Zero-point energy of triplet CCS with the exact kinetic energy

In triplet CCS, let ρ₁ and ρ₂ be the vectors from the central C to C and S, in units of 1.309 and 1.566 Å, and θ the angle between them. Put uᵢ = 1/|ρᵢ|, zᵢ = 1 − uᵢ and d = cos θ + 1. With the commonest isotopes and the centre of mass removed, in cm⁻¹,

H = −0.8199∇₁² − 0.215∇₂² − (0.9055∇₁ + 0.7569∇₂)² + V₁ + V₂ + (0.8199u₁² + 0.215u₂²)(10200d + 10700d²) + W,
V₁ = 377000z₁² − 310000z₁³ + 3000000z₁⁶,
V₂ = 456000z₂² − 672000z₂³ + 40000000z₂⁶,
W = 64000z₁z₂.

The potential was fitted to B3LYP/def2-TZVPP gradients near equilibrium, except for the sixth powers, which were added to keep each Vᵢ above most of its quadratic term. The rounded numbers define H. Bound the lowest of its levels E₀ ≤ E₁ ≤ … with zero angular momentum. All claims are about this model, not about experiment.

Bounds, including any figure marked "at least", are rounded outwards (lower ones down, upper ones up), and the coefficients of inequalities in the safe direction. Gaps and percentages come from the printed bounds.

Three steps lead to a solvable operator below H. The term with the sum of gradients is the central C atom's kinetic energy, which is nonnegative and is dropped. By Sturm's theorem V₁ ≥ 308000z₁² and V₂ ≥ 374000z₂². And completing squares, 64000z₁z₂ ≥ −21800z₁² − 47000z₂².

At zero angular momentum ψ depends only on the lengths ρᵢ and on c = cos θ, and on ρ₁ρ₂ψ each −∇ᵢ² acts as −∂²/∂ρᵢ² + uᵢ²L², with L² = −∂_c(1 − c²)∂_c. What is left therefore separates, since both bonds see the same angular operator L² + 10200d + 10700d². Its lowest levels λ are at least 143.35, 434.07 and 729.53, as found in Legendre polynomials with the potential among high degrees replaced by its minimum.

Each bond is then a Kratzer problem k(−∂²/∂ρ² + λu²) + Dz², with levels D(1 − g/n²) for g = D/k and n = v + ½ + √(g + λ + ¼), v = 0, 1, …. For C–C, k = 0.8199 and D = 308000 − 21800 = 286200, so g ≈ 349067 and the lowest has n − √g ≈ 0.621514 and an energy of at least 601.18. For C–S, k = 0.215 and D = 374000 − 47000 = 327000, so g ≈ 1520930 and the lowest has n − √g ≈ 0.558218 and an energy of at least 295.82. Adding the two bonds' energies at the same λ, for quanta (v₁, v₂, angular), gives E₀ ≥ 897 from (0, 0, 0), E₁ ≥ 1196.77 from (0, 0, 1), E₂ ≥ 1425.94 from (0, 1, 0) and E₃ ≥ 1501 from (0, 0, 2) (200 ms).

That bound on E₀ is 682 under the best upper bound below, or 43% of E₀. In the best trial state below (uncertified), the central atom's kinetic energy accounts for 420 of it, the lowered stretching curves for 118 and the cross terms for 34; the other 110 is gained by relaxing the state.

Temple's inequality needs a bound on E₁ above E₀ ≈ 1579.1, and 1196.77 is below it. Call the separable operator H₀. The levels of H₀ + t(H − H₀) rise with t, so a lower bound at one t holds at all larger t, and for H. If at some t a level's Ritz value is under the known bound on the next, Lehmann's method bounds that level and all lower ones from below. Starting from the separable state (0, 2, 0), with 520 functions (25 s):

t | known | Ritz value of the level beneath, at this t | new bounds
0.04 | E₇ ≥ 1953.59 | 1921.9 | E₆ ≥ 1921.9, E₅ ≥ 1893.3
0.06 | E₅ ≥ 1893.3 | 1846.4 | E₄ ≥ 1846.3
0.2 | E₄ ≥ 1846.3 | 1812.6 | E₃ ≥ 1812.5
0.26 | E₃ ≥ 1812.5 | 1785.9 | E₂ ≥ 1785.8
0.52 | E₂ ≥ 1785.8 | 1751.6 | E₁ ≥ 1751.6

Now take ρ₁^479.9 exp(−479ρ₁) ρ₂^762.2 exp(−761ρ₂) (1 − cos θ)^74 times a polynomial in ρ₁, ρ₂ and cos θ. All integrals are rational multiples of its norm (3.0 s). The Ritz energy ε is an upper bound, and with E₁ ≥ 1751.6 and the variance σ², Temple's lower bound is ε − σ²/(1751.6 − ε), provided that the denominator is positive.

degree | functions | ε | σ² | Temple's bound | gap/E₀
0 | 1 | 1666.1 | 214100 | below 0 | –
2 | 10 | 1586 | 27420 | 1420 | 11%
4 | 35 | 1580 | 2949 | 1562 | 1.1%
6 | 84 | 1579.2 | 301.2 | 1577.4 | 0.11%
8 | 165 | 1579.15 | 31.00 | 1578.96 | 0.012%
10 | 286 | 1579.138 | 3.157 | 1579.119 | 0.0012%

So 1579.119 ≤ E₀ ≤ 1579.138 for triplet CCS. The harmonic frequencies of this H are 1726.30, 868.58, 283.18 and 283.18, and half their sum, 1580.62, is too high by at least 1.4. The best state has ⟨z₁⟩ = 0.00356, ⟨z₂⟩ = 0.00252 and ⟨d⟩ = 0.013, uncertified.

Gaps and ratios use the printed bounds unless stated. Intermediate decimals and uncertified values are each rounded from full precision. The final lower bound is the row of degree 10.